Lowest energy at 5/2 flux quanta per cell in an oblique lattice with plane group p2

A spinless charge in the infinite plane has H = (−i∇ − A)² + V, with

V = −0.2 C₁ − 0.2 C₂ − 0.3 C₃
C₁ = cos x
C₂ = cos y
C₃ = cos(x − y)

The coordinates are the phases bᵢ·r of the cell's reciprocal basis, so ∇² = ∂x² + 0.5∂x∂y + 1.5∂y², with energies in units of ħ²b₁²/2m. Reciprocal vectors G = (h, j) have integer entries, and |G|² = h² + 0.5hj + 1.5j². Lengths are in units of 1/b₁. The field B = curl A is uniform, and B times the cell's area is 2π × 5/2. Bound the bottom E₀ of the spectrum.

Bounds are rounded outwards (lower ones down, upper ones up) unless marked ≈, and the factors exp(−X/2) and √(1 − exp(−X)) below are rounded up. Percentages come from the printed numbers.

The cell's area is 4π²/√1.4375, so B ≈ 0.4770502, and without V the Landau levels are (2n + 1)B. Term by term, V ≥ v = −(0.2×1 + 0.2×1 + 0.3×1) = −0.7. Hence E₀ ≥ B + v ≥ −0.223. By the diamagnetic inequality, E₀ is also at least its value with no field, which plane waves put above −0.065. To mix the two, let K = (−i∇ − A)² ≥ B and write H = 0.6K + (0.4K + V). The bracket is at least the bottom of −0.4∇² + V, which plane waves put above −0.170. So E₀ ≥ 0.6B − 0.170 ≥ 0.116, better than either.

Let P project on the lowest Landau level. It turns a wave exp(iG·r) into exp(−X/2) times a unitary, with X = |G|²/2B. These are the waves of V and V²:

wave | G² | sum of coefficients' sizes ≤ | X | exp(−X/2) ≤
C₁ | 1 | 1 | 1.048 | 0.593
C₂ | 1.5 | 1 | 1.572 | 0.456
C₃ | 2 | 1 | 2.096 | 0.351
C₄ = cos(x + y) | 3 | 1 | 3.144 | 0.208
C₅ = cos 2x | 4 | 1 | 4.192 | 0.123
C₆ = cos(2x − y) | 4.5 | 1 | 4.72 | 0.095
C₇ = cos(x − 2y) | 6 | 1 | 6.29 | 0.044
C₈ = cos 2y | 6 | 1 | 6.29 | 0.044
C₉ = cos(2x − 2y) | 8 | 1 | 8.38 | 0.016

So ‖PVP‖ ≤ 0.2×0.593 + 0.2×0.456 + 0.3×0.351 = 0.3151. Each wave leaks out of the level with amplitude √(1 − exp(−X)), so the squared coupling to higher levels is at most (0.2×0.806 + 0.2×0.891 + 0.3×0.937)² ≤ 0.386. It's also at most ‖PV²P‖, and
V² = 0.085 + 0.06 C₁ + 0.06 C₂ + 0.04 C₃ + 0.04 C₄ + 0.02 C₅ + 0.06 C₆ + 0.06 C₇ + 0.02 C₈ + 0.045 C₉
makes that at most 0.085 + 0.06×0.593 + 0.06×0.456 + 0.04×0.351 + 0.04×0.208 + 0.02×0.123 + 0.06×0.095 + 0.06×0.044 + 0.02×0.044 + 0.045×0.016 ≤ 0.183. The two blocks of H are at least B − 0.3151 ≥ 0.1619 and 3B + v ≥ 0.7311. The 2×2 matrix with that diagonal and squared coupling 0.183 gives E₀ ≥ −0.068, which is no improvement. From above, the level's Gaussian state damps each wave by exp(−X). Centred at (0, 0)π, where C₁ ≈ 1.00, C₂ ≈ 1.00 and C₃ ≈ 1.00, it gives E₀ ≤ 0.329.

The unitaries for (1, 0) and (0, 1) commute up to exp(±2πi × 2/5), so they reduce to 5×5 clock and shift matrices, times phases exp(iθ₁) and exp(iθ₂). Now let P keep N levels. At each θ, Ritz's method gives an upper bound. Any E < (2N + 1)B + v is a lower one if no eigenvalue falls below it on subtracting [PV²P − (PVP)²]/[(2N + 1)B + v − E] (Schur). The best state's energy is stationary in θ, so a grid of half-spacing δ misses it by at most ½Σ|V(G)|(|h| + |j|)²δ² ≈ 0.800δ², an allowance that the lower bounds include.

N | (2N + 1)B + v | E₀ ≥ | E₀ ≤ | width/(B − E₀) | allowance for θ | time
1 | 0.73 | 0.138 | 0.307 | 73% | 0.00097 | 0.3 s
2 | 1.69 | 0.227 | 0.277 | 22% | 0.00097 | 0.3 s
4 | 3.59 | 0.2450 | 0.2487 | 1.6% | 1.2×10⁻⁵ | 1.3 s
8 | 7.41 | 0.245920 | 0.245995 | 0.032% | 1.2×10⁻⁵ | 2.8 s
20 | 18.86 | 0.245929 | 0.245942 | 0.0056% | 1.2×10⁻⁵ | 12 s

So 0.245929 ≤ E₀ ≤ 0.245942, and the lattice lowers the energy by between 0.231108 and 0.231122. The lowest level's upper bound alone finds 74% of the proved 0.231108. At other fields:

flux quanta | B | E₀ | B − E₀
0 | 0 | [−0.065, −0.064] | [0.064, 0.065]
2 | 0.3816 | [0.172, 0.174] | [0.207, 0.210]
5/2 | 0.4770502 | [0.245929, 0.245942] | [0.231108, 0.231122]
6 | 1.1449 | [0.751, 0.753] | [0.391, 0.394]